Ground state of a quantum graph with two independent loops and three Dirichlet ends

The wires are AB, AC, AD, BE, EF, FH, GH, GJ, BO, HO of length 1; CF, EG, GI, CO of length 2. On each, the Hamiltonian is −d²/dx². At an end marked O, ψ = 0. At the vertices A to J, ψ is continuous and its outgoing slopes add up to zero. Bound the lowest level λ₁.

Bounds are rounded outwards (lower ones down, upper ones up), and the tabulated energies are rounded up. Gaps come from the printed bounds.

The total length is 18, and cutting AD, GI or GJ would isolate a part from O, so rearrangement onto an interval with one free end gives λ₁ ≥ π²/1296 ≥ 0.00761.

The torsion function w solves −w″ = 1. Its vertex values, named after the vertices, obey Σ(own − neighbour's)/ℓ = Σℓ/2, summed over a vertex's wires, of lengths ℓ:

6A − 2B − 2C − 2D = 3
−2A + 6B − 2E = 3
−2A + 4C − F = 5
−2A + 2D = 1
−2B + 5E − 2F − G = 4
−C − 2E + 5F − 2H = 4
−E + 6G − 2H − I − 2J = 6
−2F − 2G + 6H = 3
−G + I = 2
−2G + 2J = 1

So (A, B, C, D, E, F, G, H, I, J) = (593, 464, 562, 633, 679, 662, 823, 535, 983, 863)/80.

wire | ℓ | w, with x from the first end | maximum | ∫w | ∫w²
AB | 1 | 593/80 − 89x/80 − x²/2 | 7.413 at A | 6.69 | 45.0
AC | 1 | 593/80 + 9x/80 − x²/2 | 7.419 at x = 9/80 | 7.30 | 53.3
AD | 1 | 593/80 + x − x²/2 | 7.913 at D | 7.75 | 60.0
BE | 1 | 29/5 + 51x/16 − x²/2 | 8.488 at E | 7.23 | 52.8
CF | 2 | 281/40 + 13x/8 − x²/2 | 8.345 at x = 13/8 | 479/30 | 127.8
EF | 1 | 679/80 + 23x/80 − x²/2 | 8.529 at x = 23/80 | 8.46 | 71.7
EG | 2 | 679/80 + 19x/10 − x²/2 | 10.29 at x = 19/10 | 19.44 | 189.6
FH | 1 | 331/40 − 87x/80 − x²/2 | 331/40 at F | 7.56 | 57.4
GH | 1 | 823/80 − 31x/10 − x²/2 | 10.29 at G | 8.57 | 74.5
GI | 2 | 823/80 + 2x − x²/2 | 12.288 at I | 23.24 | 270.8
GJ | 1 | 823/80 + x − x²/2 | 10.79 at J | 10.62 | 112.8
BO | 1 | 29/5 − 53x/10 − x²/2 | 29/5 at B | 2.98 | 11.7
CO | 2 | 281/40 − 201x/80 − x²/2 | 281/40 at C | 7.69 | 37.9
HO | 1 | 107/16 − 99x/16 − x²/2 | 107/16 at H | 3.43 | 15.5

For a positive function, the least value of −w″/w is a lower bound (Barta), so λ₁ ≥ 1/max w ≥ 0.08138. As a trial state, w gives λ₁ ≤ ∫w/∫w² ≈ 136.9/1181, at most 0.1160.

Grounding one more vertex (ψ = 0 there) gives a lowest level of at most λ₂. The new torsion function peaks at 10.36 for A, 39/4 for B, 10.24 for C, 11.23 for D, 7.094 for E, 7.604 for F, 5.665 for G, 6.573 for H, 6.881 for I and 6.605 for J. With G grounded it has A = 5155/998, B = 1742/499, C = 2415/499, D = 2827/499, E = 1900/499, F = 2010/499, H = 1839/998, I = 2, J = 1/2 and peaks at D, so Barta gives λ₂ ≥ 0.176.

With more digits, the energy of w is 136.94/1180.8 ≈ 0.11597, and its variance is 18/1180.8 − 0.11597² ≈ 0.001795. Temple's bound is 0.11597 − 0.001795/(0.176 − 0.11597), so λ₁ ≥ 0.0860, above Barta's 0.08138. Each further step solves −v″ = w and replaces w by v. The table gives its energy and variance, and Temple's bound both with λ₂ ≥ 0.176 and with λ₂ ≥ 0.301, which an exact count of levels proves.

step | upper | variance | lower, with 0.176 | with 0.301 | smaller gap/upper | time so far
1 | 0.1160 | 0.001795 | 0.0860 | 0.1062 | 8.4% | <1 ms
2 | 0.113335 | 7.46×10⁻⁵ | 0.11214 | 0.11293 | 0.36% | 3 ms
3 | 0.1129998 | 1.032×10⁻⁵ | 0.112835 | 0.112944 | 0.049% | 5 ms
4 | 0.1129527 | 1.451×10⁻⁶ | 0.1129296 | 0.1129449 | 0.0069% | 7 ms